Shooting with a truncated series for a quadratic-plus-quartic potential in four dimensions

(a) A particle in four dimensions has H = −∇² + V with V = 2r⁴ + 2r² (ħ²/2m = 1). E₀ is its lowest energy. Enclose E₀ with a few terms of a Taylor series.
(b) E₀ is its lowest energy with angular momentum ℓ = 3. The rest is as in (a).

(a) The ground state has no node, so work among radial states. Here ∇²ψ = ψ″ + 3ψ′/r, with weight r³.

Solve (H − E)Pφ = 0 by a series P = Σcₙrⁿ with c₀ = 1, and cut it off, leaving (H − E)Pφ = Rφ. If P > 0 and R ≥ 0, Barta's inequality gives E₀ ≥ E. If R ≤ 0 up to a first zero of P, then Pφ cut off there is a trial state, and E₀ ≤ E.

With E = 8 and φ = e^(−r²), n(n + 2)cₙ = (4n − 8)cₙ₋₂ − 2cₙ₋₄ + 2cₙ₋₆. So c₂ = 0/8 = 0, c₄ = (−2)/24 = −1/12 and c₆ = (−4/3 + 2)/48 = 1/72. Stopping there,
  P = r⁶/72 − r⁴/12 + 1 = (r² − 6)²(r²/72 + 1/48) + (1/16)(r² − 2)² > 0
  R = r¹⁰/36 − 7r⁸/36 + r⁶/2 = (1/36)r⁶(r² − 7/2)² + 23r⁶/144 ≥ 0
so E₀ ≥ 8.

With E = 43/5 and φ = e^(−5r²/4), n(n + 2)cₙ = (5n − 43/5)cₙ₋₂ − (17/4)cₙ₋₄ + 2cₙ₋₆. So c₂ = (7/5)/8 = 7/40 and c₄ = (399/200 − 17/4)/24 = −451/4800. Stopping there,
  P(3) = 1 + 63/40 − 12177/1600 < 0
  −R = 451r⁸/2400 − 14387r⁶/19200 + 18107r⁴/24000 = (451/2400)r⁴(r² − 2)² + 3r⁶/1280 + 67r⁴/24000 ≥ 0 up to r = 3
so E₀ ≤ 43/5 = 8.6.

So 8.00 ≤ E₀ ≤ 8.60, a gap of 7.1% of the zero-point energy. Numerically (uncertified) E₀ ≈ 8.471. On the same scale the lower bound misses it by 5.6%, and the upper by 1.5%.

(b) Writing ψ = r³Yf(r), with Y a spherical harmonic, makes f a radial function in 10 dimensions, with ∇²f = f″ + 9f′/r and weight r⁹.

With E = 23 and φ = e^(−7r²/4), n(n + 8)cₙ = (7n − 2)cₙ₋₂ − (41/4)cₙ₋₄ + 2cₙ₋₆. So c₂ = 12/20 = 3/5 and c₄ = (78/5 − 41/4)/48 = 107/960. Stopping there,
  P = 107r⁴/960 + 3r²/5 + 1 > 0
  R = 107r⁸/480 + 221r⁶/3840 + 37r⁴/120 ≥ 0
so E₀ ≥ 23.

With E = 24 and φ = e^(−3r²/2), n(n + 8)cₙ = (6n − 6)cₙ₋₂ − 7cₙ₋₄ + 2cₙ₋₆. So c₂ = 6/20 = 3/10, c₄ = (27/5 − 7)/48 = −1/30, c₆ = (−1 − 21/10 + 2)/84 = −11/840 and c₈ = (−11/20 + 7/30 + 3/5)/128 = 17/7680. Stopping there,
  P = 17r⁸/7680 − 11r⁶/840 − r⁴/30 + 3r²/10 + 1 = (r² − 7)²(17r⁴/7680 + 41r²/3430 + 1/49) + 1565r⁶/263424 + 129r⁴/25088 > 0
  R = 17r¹²/3840 − 747r¹⁰/17920 + 37r⁸/256 = (17/3840)r⁸(r² − 5)² + 139r¹⁰/53760 + 13r⁸/384 ≥ 0
so E₀ ≥ 24.

With E = 26 and φ = e^(−3r²/2), n(n + 8)cₙ = (6n − 8)cₙ₋₂ − 7cₙ₋₄ + 2cₙ₋₆. So c₂ = 4/20 = 1/5 and c₄ = (16/5 − 7)/48 = −19/240. Stopping there,
  P(3) = 1 + 9/5 − 513/80 < 0
  −R = 19r⁸/120 − 229r⁶/240 + 97r⁴/60 = (19/120)r⁴(r² − 229/76)² + 1307r⁴/7296 ≥ 0 up to r = 3
so E₀ ≤ 26.

So 24.00 ≤ E₀ ≤ 26.00, a gap of 8.0% of the height above the bottom of the well. Numerically (uncertified) E₀ ≈ 24.886. On the same scale the lower bounds 23.00 and 24.00 miss it by 7.6% and 3.6%, and the upper by 4.5%.